Two-electron density-matrix bounds for cyanogen bromide (BrCN), (12e, 10o)

The model geometry is linear, with these bond lengths in Å: C–Br 1.78; C–N 1.16. H is the Coulomb Hamiltonian of 12 electrons in the 10 natural orbitals of a ¹A₁ CASSCF/cc-pVDZ solution, with 18 inner orbitals (11 a₁, 1 a₂, 3 b₁, 3 b₂) kept full. This finite model is defined by its integrals in double precision, and its lower bounds say nothing about the continuum.

Orbitals (C2v labels; main atomic weights):
1 (b₁), 2 (b₂): Br 4pπ
3 (a₁): σ(C–N); N 2p 58%, C 2s 25%
4 (a₁): σ(C–Br); Br 4p 51%, C 2p 28%
5 (b₁), 6 (b₂): π(C–N); N 2p 53%, C 2p 46%
7 (b₁), 8 (b₂): π*(C–N); C 2p 50%, N 2p 46%
9 (a₁): σ*(C–Br); C 2s 42%, Br 4p 38%
10 (a₁): σ*(C–N); C 2p 38%, N 2p 19%, N 2s 18%

The determinant Φ with occupations |2222220000⟩ lies at −2664.6694 hartree. E is H's lowest singlet eigenvalue, in millihartree (mEh) from there, and −E will be called the correlation energy. How closely does each positivity condition bound E, and what does it forbid?

Energy bounds are rounded outwards (lower ones down, upper ones up). The gaps and percentages that follow come from the printed numbers, and are rounded down where marked ≥.

⟨H⟩ is linear in the one- and two-electron density matrices (the moments), so its minimum under conditions that every state obeys is a lower bound, here certified in interval arithmetic. The minimizing moments are called the optimum. With annihilators a, occupations n = a†a and their total N, ⟨B†B⟩ ≥ 0 for any linear combination B of monomials aa (D), a†a† (Q) or a†a (G). For aaa (T1) or a†aa (T2), the three-electron terms cancel in ⟨B†B + BB†⟩ ≥ 0. The moments are spin-invariant, and obey the sum rules ⟨X(N − 12)⟩ = ⟨XS_z⟩ = 0 for X = 1 or a†a. So the 12 electrons form 21 singlet and 45 triplet pairs, and the 8 holes 10 and 18. The 755 distinct moments fill blocks of these sizes.
operators | A₁ | A₂ | B₁ | B₂
D, Q, spin 0 | 22 | 9 | 12 | 12
D, Q, spin 1 | 12 | 9 | 12 | 12
G, spin 0 | 34 | 18 | 24 | 24
G, spin 1 | 34 | 18 | 24 | 24
T1, spin 1/2 | 92 | 72 | 83 | 83
T1, spin 3/2 | 28 | 36 | 28 | 28
T2, spin 1/2 | 280 | 216 | 252 | 252
T2, spin 3/2 | 120 | 108 | 111 | 111

H couples Φ by V = 248 mEh to a function with occupations |2222111100⟩ that lies Δ = 1202 above it, so those two alone reach about Δ/2 − √(V² + Δ²/4) = −49. Full CI (3,588 ¹A₁ functions) gives a state Ψ with the leading weights |2222220000⟩ 0.912, |2222111100⟩ 0.018, |2222022000⟩ 0.015, |2222200200⟩ 0.015, |2220220020⟩ 0.0065, |2212121010⟩ 0.0035 and occupations 1.997, 1.997, 1.979, 1.971, 1.937, 1.937, 0.066, 0.066, 0.035, 0.016. Ψ proves E ≤ −154.650 and is numerically exact, so a lower bound's gap to that is its own slack. Among cheaper upper bounds, CISD (97 functions) gives −142.3, CISDT (473 functions) gives −143.1 and CISDTQ (1,435 functions) gives −154.25.

In the ladder, Pauli caps each spin orbital at one electron. An eigenvalue is the least value of a condition's mean square over B with coefficients of norm 1, and the last column has those below −10⁻⁵ of the next two conditions, at each optimum.
conditions | E ≥ | gap | gap over −E | seconds | eigenvalues
D | −11847 | 11692.35 | 7561% | 0.5 | Q −5.0, G −30
D+Pauli | −8837 | 8682.35 | 5614% | 0.6 | Q −1.0, G −10
DQ | −999 | 844.35 | 546% | 0.6 | G −1.7, T1 −0.34
DG | −183.9 | 29.25 | 19% | 0.9 | Q −0.061, T1 −0.057
DQG | −170.78 | 16.13 | 10% | 0.9 | T1 −0.0072, T2 −0.011
DQG+T1 | −163.40 | 8.75 | 5.7% | 2.3 | T2 −0.0042
DQG+T2 | −155.812 | 1.162 | 0.75% | 16 | –
DQG+T1+T2 | −155.812 | 1.162 | 0.75% | 18 | –

D alone lets orbital 3 [σ(C–N)] hold 5.55 electrons, and Pauli closes 26% of the D gap.

The D+Pauli optimum violates Q, for example on orbital 2 [Br 4pπ]. For B = a†₂↑a†₂↓, B†B = (1−n₂↑)(1−n₂↓) = 1 − n₂↑ − n₂↓ + n₂↑n₂↓ has the rounded mean 0.000 in Ψ, but −0.984 in that optimum. In all, Q closes 90% of the D+Pauli gap. Imposing this inequality alone gives E ≥ −8353, or 6.2% of the gain from Q.

The DQ optimum violates G, for example on orbitals 7, 8 [π*(C–N)]. For B = a†₇↑a₈↑, B†B = (1−n₇↑)n₈↑ = n₈↑ − n₇↑n₈↑ has the mean 0.029 in Ψ, but −0.121 in that optimum. In all, G closes 98% of the DQ gap. Imposing this inequality alone gives E ≥ −988, or 1.3% of the gain from G. All of G on these 2 orbitals gives E ≥ −984, or 1.8% of that gain.

The DG optimum violates Q, for example on orbitals 5 [π(C–N)] and 7 [π*(C–N)]. Take B₁ = a†₇↑a†₇↓ and B₂ = a†₅↑a†₅↓.
rounded mean of | Ψ | DG
B₁†B₁ = (1−n₇↑)(1−n₇↓) = 1 − n₇↑ − n₇↓ + n₇↑n₇↓ | 0.952 | 0.952
B₂†B₂ = (1−n₅↑)(1−n₅↓) = 1 − n₅↑ − n₅↓ + n₅↑n₅↓ | 0.018 | 0.013
B₁†B₂ = a₇↓a₇↑a†₅↑a†₅↓ = a†₅↑a†₅↓a₇↓a₇↑ | −0.126 | −0.144
In the last column the cross term's size exceeds the Cauchy–Schwarz limit √(0.952×0.013) = 0.111. For B = B₁ + 5B₂, ⟨B†B⟩ = 0.952 + 25×0.013 − 10×0.144 = −0.163, against 0.142 in Ψ. In all, Q closes 45% of the DG gap. Imposing this 2×2 block alone gains next to nothing. All of Q on these 2 orbitals gains next to nothing.

The DQG optimum violates T1, for example on orbitals 4 [σ(C–Br)], 9 [σ*(C–Br)] and 10 [σ*(C–N)]. Take B₁ = a₁₀↓a₁₀↑a₄↑ and B₂ = a₉↓a₉↑a₄↑ (braces are anticommutators).
rounded mean of | Ψ | DQG
{B₁†, B₁} = n₄↑n₁₀↑n₁₀↓ + (1−n₄↑)(1−n₁₀↑)(1−n₁₀↓) = 1 − n₄↑ − n₁₀↑ − n₁₀↓ + n₄↑n₁₀↑ + n₄↑n₁₀↓ + n₁₀↑n₁₀↓ | 0.0117 | 0.0102
{B₂†, B₂} = n₄↑n₉↑n₉↓ + (1−n₄↑)(1−n₉↑)(1−n₉↓) | 0.0036 | −0.0003
{B₁†, B₂} = [n₄↑ + (1−n₄↑)]a†₁₀↑a†₁₀↓a₉↓a₉↑ = a†₁₀↑a†₁₀↓a₉↓a₉↑ | 0.0026 | 0.0045
The last column's −0.0003 for B₂ is already impossible, and the cross term makes it worse. For B = B₁ − 2B₂, ⟨B†B + BB†⟩ = 0.0102 − 4×0.0003 − 4×0.0045 = −0.0090, against 0.0157 in Ψ. In all, T1 closes 46% of the DQG gap. Imposing this 2×2 block alone gives E ≥ −170.73, or 0.7% of the gain from T1. All of T1 on these 3 orbitals gives E ≥ −170.67, or 1.5% of that gain.

The DQG optimum violates T2, for example on orbitals 4 [σ(C–Br)], 5 [π(C–N)], 9 [σ*(C–Br)] and 10 [σ*(C–N)]. Take B₁ = a†₅↓a₁₀↑a₄↑ and B₂ = a†₅↓a₉↑a₄↑.
rounded mean of | Ψ | DQG
{B₁†, B₁} = n₄↑(1−n₅↓)n₁₀↑ + (1−n₄↑)n₅↓(1−n₁₀↑) = n₅↓ − n₄↑n₅↓ + n₄↑n₁₀↑ − n₅↓n₁₀↑ | 0.0122 | 0.0093
{B₂†, B₂} = n₄↑(1−n₅↓)n₉↑ + (1−n₄↑)n₅↓(1−n₉↑) | 0.0050 | 0.0030
{B₁†, B₂} = [n₄↑(1−n₅↓) − (1−n₄↑)n₅↓]a†₁₀↑a₉↑ = (n₄↑ − n₅↓)a†₁₀↑a₉↑ | −0.0057 | −0.0066
In the last column the cross term's size exceeds the Cauchy–Schwarz limit √(0.0093×0.0030) = 0.0053. For B = B₁ + 2B₂, ⟨B†B + BB†⟩ = 0.0093 + 4×0.0030 − 4×0.0066 = −0.0051, against 0.0094 in Ψ. In all, T2 closes 93% of the DQG gap. Imposing this 2×2 block alone gives E ≥ −170.76, or 0.1% of the gain from T2. All of T2 on these 4 orbitals gives E ≥ −170.67, or 0.7% of that gain.

T2 closes 87% of the DQG+T1 gap. Its eigenvalue −0.0042 at that optimum belongs to B = 0.40 n₈↑a₆↑ + 0.31 a†₇↑a₈↑a₅↑ + 0.26 n₈↓a₆↑ − 0.24 n₆↓a₆↑ + 0.22 a†₇↓a₈↑a₅↓ + …

The optima's moments, here and above, are uncertified. In this selection, n with no arrow counts both spins, and S is an orbital's spin.
rounded mean of | Ψ | DQG+T1+T2 | DQG+T1 | DQG | DQ
n₁, n₂ | 1.997 | 1.997 | 1.994 | 1.995 | 1.897
n₃ | 1.979 | 1.979 | 1.977 | 1.976 | 1.687
n₄ | 1.971 | 1.970 | 1.970 | 1.965 | 1.787
n₅, n₆ | 1.937 | 1.935 | 1.930 | 1.927 | 1.674
n₇, n₈ | 0.066 | 0.068 | 0.072 | 0.076 | 0.327
n₉ | 0.035 | 0.036 | 0.044 | 0.044 | 0.430
n₁₀ | 0.016 | 0.017 | 0.017 | 0.020 | 0.300
a†₇↑a†₇↓a₅↓a₅↑ | −0.126 | −0.127 | −0.131 | −0.130 | −0.412
a†₉↑a†₉↓a₄↓a₄↑ | −0.082 | −0.083 | −0.081 | −0.084 | −0.104
a†₁₀↑a†₁₀↓a₃↓a₃↑ | −0.031 | −0.031 | −0.037 | −0.052 | −0.059
S₅·S₇ | −0.015 | −0.015 | −0.016 | −0.016 | 0.004
S₇·S₈ | −0.007 | −0.008 | −0.009 | −0.008 | 0.070

So −155.812 ≤ E ≤ −154.650. CISD provably holds at least 142.3/170.78 ≥ 83.3% of the correlation energy by DQG, and 142.3/155.812 ≥ 91.3% by DQG+T1+T2.